A one-dimensional mixture of two Bose gases and one Fermi gas with contact repulsion

Spinless particles fill an infinite line, with ħ = 1, total density 1 and pair potentials λc δ(x − x′). We bound the ground-state energy per particle, E, at λ = 0.02, 0.2, 0.5 and 2.

Species | Density | Mass | c with A | c with B | c with C
A (boson) | 0.4 | 1 | 4 | 4 | 2
B (boson) | 0.3 | 1 | 4 | 5 | 2
C (fermion) | 0.3 | 1 | 2 | 2 | –

Bounds on E and e(γ) are rounded outwards (lower ones down, upper ones up). Gaps come from the printed numbers.

A Lieb–Liniger gas of density n, inverse mass μ and coupling g has the energy density μn³e(γ)/2, with γ = g/(μn). Here e rises from γ at weak coupling to π²/3, and is enclosed from its integral equation, at the unrounded γ. The lowest state of any symmetry is bosonic, so this is a lower bound for any set of species that share μ and g. Split H into such pieces, where the μ's of those that hold a species add to at most its 1/mass, and the g's of those that hold a pair to at most its λc. The pieces' energies add to a lower bound. Like fermions never meet, so their coupling counts as ∞.

λ | Piece | n | μ | g | γ | e(γ) ≥ | Energy
0.02 | ABC | 1 | 0.059 | 0.04 | 0.678 | 0.4704 | 0.01388
0.02 | AB | 0.7 | 0.79 | 0.04 | 0.0723 | 0.06441 | 0.00873
0.02 | B | 0.3 | 0.151 | 0.02 | 0.442 | 0.3295 | 0.00067
0.02 | C | 0.3 | 0.941 | ∞ | ∞ | 3.289 | 0.04178
So E ≥ 0.0650.
0.2 | ABC | 1 | 0.42 | 0.4 | 0.952 | 0.6156 | 0.12928
0.2 | AB | 0.7 | 0.54 | 0.4 | 1.06 | 0.6673 | 0.06180
0.2 | B | 0.3 | 0.04 | 0.2 | 16.7 | 2.630 | 0.00142
0.2 | C | 0.3 | 0.58 | ∞ | ∞ | 3.289 | 0.02575
So E ≥ 0.2182.
0.5 | ABC | 1 | 0.57 | 1 | 1.75 | 0.9616 | 0.2741
0.5 | AB | 0.7 | 0.43 | 1 | 3.32 | 1.433 | 0.1057
0.5 | C | 0.3 | 0.43 | ∞ | ∞ | 3.289 | 0.0191
So E ≥ 0.398. Unused coupling: BB 0.5.
2 | ABC | 1 | 0.81 | 4 | 4.94 | 1.758 | 0.712
2 | AB | 0.7 | 0.19 | 4 | 30.1 | 2.894 | 0.094
2 | C | 0.3 | 0.19 | ∞ | ∞ | 3.289 | 0.008
So E ≥ 0.81. Unused coupling: BB 2.

From above, a group of species shares one Lieb–Liniger wavefunction, with μ averaged over its particles and g over its pairs. Groups that overlap are independent, and add the mean field λc n n′ for each two of their species. Separate domains divide the line; n is then the density inside one, and its energy is weighted by its share.

λ | Group | Domain (share) | n | μ | g | γ | e(γ) ≤ | Energy
0.02 | AB | 1 (1) | 0.7 | 1 | 41/490 | 0.120 | 0.1030 | 0.01766
0.02 | C | 1 (1) | 0.3 | 1 | ∞ | ∞ | 3.290 | 0.04442
Mean field adds 0.00840, so E ≤ 0.0705.
0.2 | AB | 1 (1) | 0.7 | 1 | 41/49 | 1.20 | 0.7313 | 0.12542
0.2 | C | 1 (1) | 0.3 | 1 | ∞ | ∞ | 3.290 | 0.04442
Mean field adds 0.08400, so E ≤ 0.2539.
0.5 | AB | 1 (1) | 0.7 | 1 | 205/98 | 2.99 | 1.350 | 0.2315
0.5 | C | 1 (1) | 0.3 | 1 | ∞ | ∞ | 3.290 | 0.0444
Mean field adds 0.2100, so E ≤ 0.486.
2 | AB | 1 (0.65) | 14/13 | 1 | 410/49 | 7.77 | 2.124 | 0.862
2 | C | 2 (0.35) | 6/7 | 1 | ∞ | ∞ | 3.290 | 0.363
So E ≤ 1.23.

Method | λ = 0.02 | λ = 0.2 | λ = 0.5 | λ = 2
E ≥, pieces of one species (0.03 s per λ) | 0.0531 | 0.0974 | 0.130 | 0.17
E ≥, pieces of up to two species (0.05 s) | 0.0624 | 0.1787 | 0.302 | 0.54
E ≥, pieces of up to three species (0.07 s) | 0.0650 | 0.2182 | 0.398 | 0.81
E ≤, all independent | 0.0712 | 0.2775 | 0.581 | 1.98
E ≤, one group | 1.6450 | 1.6450 | 1.645 | 1.65
E ≤, all apart | 0.1569 | 0.4815 | 0.755 | 1.24
E ≤, best grouping | 0.0705 | 0.2539 | 0.486 | 1.23
best gap/upper bound | 7.8% | 14% | 18% | 34%